Proving the ground-state spin of a C₈H₆ hydrocarbon with one triangle and one pentagon as a site energy varies

The molecule is C₈H₆, with the SMILES C=C1C=C2C(=C1)C2=C. Its eight carbons, numbered in that order, have one π orbital each, and the nine bonds are 1–2–3–4–5–6, 7–8, 2–6, 4–7 and 5–7. The Hamiltonian is H = −t Σ hᵢⱼ + U Σ nᵢ↑nᵢ↓ + V Σ (nᵢ − 1)(nⱼ − 1), where hᵢⱼ = Σσ (c†ᵢσ cⱼσ + h.c.) hops along a bond. Here t = 1, U = 4 and V = 1 on the bonds, so energies are in units of t.

Let H(λ) be this Hamiltonian with the energy of atoms 3 and 6 raised by λ. E(S) is the finite model's lowest energy with eight electrons and total spin S. Which spin is lowest at each point of 1.5 ≤ λ ≤ 4?

Lower bounds are rounded down, intervals where the spin is proved are rounded inwards, and those that contain a crossing outwards. Percentages come from the printed intervals.

Values on a grid prove nothing in between, but each E is a minimum of functions linear in λ, and so is concave. It therefore lies above the chord through any two lower bounds, between their points, and below the straight line ⟨H(λ)⟩ of any one trial state, whose slope is that state's occupation of the shifted sites. The lower bounds below come from verified Cholesky factorizations (the numbers of multiplets are 1764 for S = 0 and 2352 for S = 1; 20 s in all), and the lines from the lowest state at each point, rounded upwards.

λ | E(0) ≥ | line above E(0) | E(1) ≥ | line above E(1) | other spins ≥
1.5 | −2.7509 | −5.299 + 1.6988λ | −2.4643 | −4.7179 + 1.5025λ | −1.4863
2.5 | −1.2002 | −4.6829 + 1.3932λ | −1.1962 | −3.7448 + 1.0195λ | −0.2249
2.6 | −1.0625 | −4.5967 + 1.3594λ | −1.0967 | −3.6206 + 0.9708λ | −0.1253
3 | −0.6832 | −2.857 + 0.7247λ | −0.7451 | −3.1228 + 0.7927λ | 0.2281
3.5 | −0.3596 | −2.376 + 0.5762λ | −0.3951 | −2.5499 + 0.6157λ | 0.5817
4 | −0.1011 | −1.9536 + 0.4632λ | −0.1216 | −2.0625 + 0.4853λ | 0.8592

The lines above E(0) from λ = 1.5 and 2.5 meet at λ ≈ 2.01603, at a height of −1.8742. The nearest rival chord, under E(1), is at −1.8099 there and clears both ends too, so S = 0 on that whole interval. Between λ = 2.5 and 2.6, the chord under E(1) minus the line −4.6829 + 1.3932λ above E(0) goes from 0.0037 to −0.03612, which gives S = 0 from 2.5 up to 2.5092. Between λ = 2.6 and 2.5, the chord under E(0) minus the line −3.6206 + 0.9708λ above E(1) goes from 0.03402 to −0.0066, which gives S = 1 from 2.6 down to 2.517. The points were chosen one at a time, each near the middle of a long stretch that was still open. Using every interval's chords and the lines from its two ends, they decide this much:

point added | proved | share of the range left open
1.5 and 4 | S = 0 on (1.5, 1.87); S = 1 on (3.97, 4) | 84%
3 | S = 0 on (1.5, 2.01); S = 1 on (2.9, 3.29) and (3.8, 4) | 56%
2.5 | S = 0 on (1.5, 2.5); S = 1 on (2.75, 3.29) and (3.8, 4) | 30%
3.5 | S = 0 on (1.5, 2.5); S = 1 on (2.75, 4) | 10%
2.6 | S = 0 on (1.5, 2.5092); S = 1 on (2.5117, 4) | 0.10%

The singlet and the triplet cross somewhere in 2.5092 ≤ λ ≤ 2.5117. At λ = 2.5 their lines' slopes are 1.3932 and 1.0195, so raising λ favours the triplet.